Forces and potentials from energy bounds for ¹A′ and ³A′ in Li₂H⁵⁺ (isosceles triangle with apex angle 90°, R = 2 bohr)

Two electrons move in the continuum around fixed nuclei: Li(1) and H are each a distance R from Li(2), at an angle of 90°, where R = 2. In atomic units Ĥ = h₁ + h₂ + 1/r₁₂, with h = −∇²/2 − 3/r_Li(1) − 3/r_Li(2) − 1/r_H. Energies omit the nuclear repulsion, 3/2 + 9/2 + 3/2.828 ≈ 7.061. The point group is Cs, with Li(1) at (1.18, 0, 0), Li(2) at (−0.76, −0.49, 0) and H at (−1.25, 1.46, 0). In each of the sectors ¹A′ (totally symmetric) and ³A′, the levels are E₀ ≤ E₁ ≤ …, with each multiplet counted once. What does an enclosure of E₀ prove about the exact state?

Bounds are rounded outwards (lower ones and ρ down, upper ones up), and the factor 2λ + 2c − s is rounded up. Relative widths come from the printed numbers.

Certified lower bounds on the levels of h include −6.567 (1a′), −6.329 (2a′), −3.380 (3a′) and −3.168 (4a′). Their sums bound the levels of Ĥ, as the repulsion is positive. Bazley's projection, 1/r₁₂ ≥ (Q r₁₂ Q)⁻¹ with Q spanned by the pairs of 24 orbitals, restores part of it:

sector | some low configurations without repulsion | Bazley's E₀ ≥ | Bazley's E₁ ≥
¹A′ | (1a′)² −13.134, 1a′ 2a′ −12.896, (2a′)² −12.658 | −12.416 | −11.448
³A′ | 1a′ 2a′ −12.896, 1a′ 3a′ −9.947, 1a′ 4a′ −9.735 | −12.381 | −9.344

A normalized ψ of K correlated Gaussians has λ = ⟨Ĥ⟩ and r = (Ĥ − λ)ψ. Even with half its kinetic energy, h is certified to stay above −12.9. So with T the electrons' kinetic energy and any s > 0, Ĥ + c ≥ (T + s)/2 for c = 25.8 + s/2. Given ρ ≤ E₁ and μ ≥ ⟨r|(Ĥ + c)⁻¹|r⟩, the weighted Temple inequality bounds λ − E₀ by ε = μ(ρ + c)/(ρ − λ). Where Bazley's bound on E₀ is closer, ε is the distance to that. The part χ of ψ orthogonal to the exact state lies above ρ and has ⟨χ|Ĥ − E₀|χ⟩ ≤ ε, so ‖χ‖² ≤ b = ε/(ρ − λ) and ⟨χ|T|χ⟩ ≤ τ = 2ε + (2λ + 2c − s)b. By hydrogen's inequality ⟨χ|1/r|χ⟩ ≤ ‖χ‖‖∇χ‖, its 1/r₁₂ is at most √(bτ), and its Σ1/r over both electrons twice that. For an operator A ≥ 0, √⟨A⟩ obeys the triangle inequality, so the exact mean lies between the two values (√⟨ψ|A|ψ⟩ ± √⟨χ|A|χ⟩)², once the larger is divided by 1 − b. Each step is rounded outwards, with μ covering the rounding of λ, and each ± has one more unit in its last digit for the rounding of the root before it.

¹A′ has ρ = −11.448, s = 5 and c = 28.3. Some smaller bases give:

K | λ | μ | ε | b | τ | √(T in ψ) ± √τ | exact T
32 | −12.3963 | 0.00323 | 0.0197 | 0.0208 | 0.598 | 2.956 ± 0.775 | [4.7, 14.3]
64 | −12.39763 | 0.000403 | 0.00716 | 0.00754 | 0.217 | 2.956 ± 0.467 | [6.1, 11.9]
128 | −12.397774 | 3.63×10⁻⁵ | 0.000645 | 0.000680 | 0.0196 | 2.956 ± 0.141 | [7.9, 9.6]

At K = 256 (37 s), λ = −12.3977863 and μ = 5.28×10⁻⁶. Rounding up, ε = 0.0000937, b = 0.0000937/0.9497863 = 9.87×10⁻⁵, τ = 2·0.0000937 + 26.81·9.87×10⁻⁵ = 0.00284 and √(bτ) = 0.000530.

A | mean in ψ | its root ± √(bound in χ) | exact mean | relative width
T | 8.73510 | 2.9555 ± 0.0534 | [8.42, 9.06] | 7.3%
1/r₁₂ | 0.54411 | 0.7376 ± 0.0232 | [0.510, 0.579] | 13%
Σ1/r_Li(1) | 3.45136 | 1.8578 ± 0.0327 | [3.33, 3.58] | 7.2%
Σ1/r_Li(2) | 3.48670 | 1.8673 ± 0.0327 | [3.36, 3.62] | 7.5%
Σ1/r_H | 0.86280 | 0.9289 ± 0.0327 | [0.80, 0.93] | 15%

³A′ has ρ = −9.344, s = 5 and c = 28.3. Some smaller bases give:

K | λ | μ | ε | b | τ | √(T in ψ) ± √τ | exact T
32 | −12.36463 | 0.00116 | 0.00728 | 0.00242 | 0.0797 | 3.002 ± 0.284 | [7.3, 10.9]
64 | −12.365069 | 0.000121 | 0.000760 | 0.000252 | 0.00830 | 3.0022 ± 0.0913 | [8.4, 9.6]
128 | −12.3651123 | 1.38×10⁻⁵ | 0.0000866 | 2.87×10⁻⁵ | 0.000945 | 3.0022 ± 0.0309 | [8.82, 9.20]

At K = 256 (37 s), λ = −12.3651167 and μ = 2.92×10⁻⁶. Rounding up, ε = 0.0000184, b = 0.0000184/3.0211167 = 6.10×10⁻⁶, τ = 2·0.0000184 + 26.87·6.10×10⁻⁶ = 0.000201 and √(bτ) = 3.51×10⁻⁵.

A | mean in ψ | its root ± √(bound in χ) | exact mean | relative width
T | 9.01313 | 3.0022 ± 0.0143 | [8.92, 9.10] | 2.0%
1/r₁₂ | 0.513009 | 0.71625 ± 0.00594 | [0.504, 0.522] | 3.5%
Σ1/r_Li(1) | 3.503537 | 1.87177 ± 0.00839 | [3.472, 3.536] | 1.8%
Σ1/r_Li(2) | 3.506716 | 1.87262 ± 0.00839 | [3.475, 3.539] | 1.8%
Σ1/r_H | 0.860500 | 0.92763 ± 0.00839 | [0.845, 0.877] | 3.7%

The total energy E is E₀ ∈ [λ − ε, λ] plus the centres' own [7.0606, 7.0607]. The virial theorem gives the force on a uniform stretch, −R dE/dR = E + ⟨T⟩:

state | E | E + ⟨T⟩ | dE/dR | the frame tends to
¹A′ | [−5.3373, −5.3370] | [3.0827, 3.7230] | [−1.87, −1.54] | expand
³A′ | [−5.3046, −5.3044] | [3.6154, 3.7956] | [−1.898, −1.807] | expand

The exact means are ordered (with overlapping ones in braces) as follows.
T: {¹A′, ³A′}
1/r₁₂: {³A′, ¹A′}
Σ1/r_Li(1): {¹A′, ³A′}
Σ1/r_Li(2): {¹A′, ³A′}
Σ1/r_H: {¹A′, ³A′}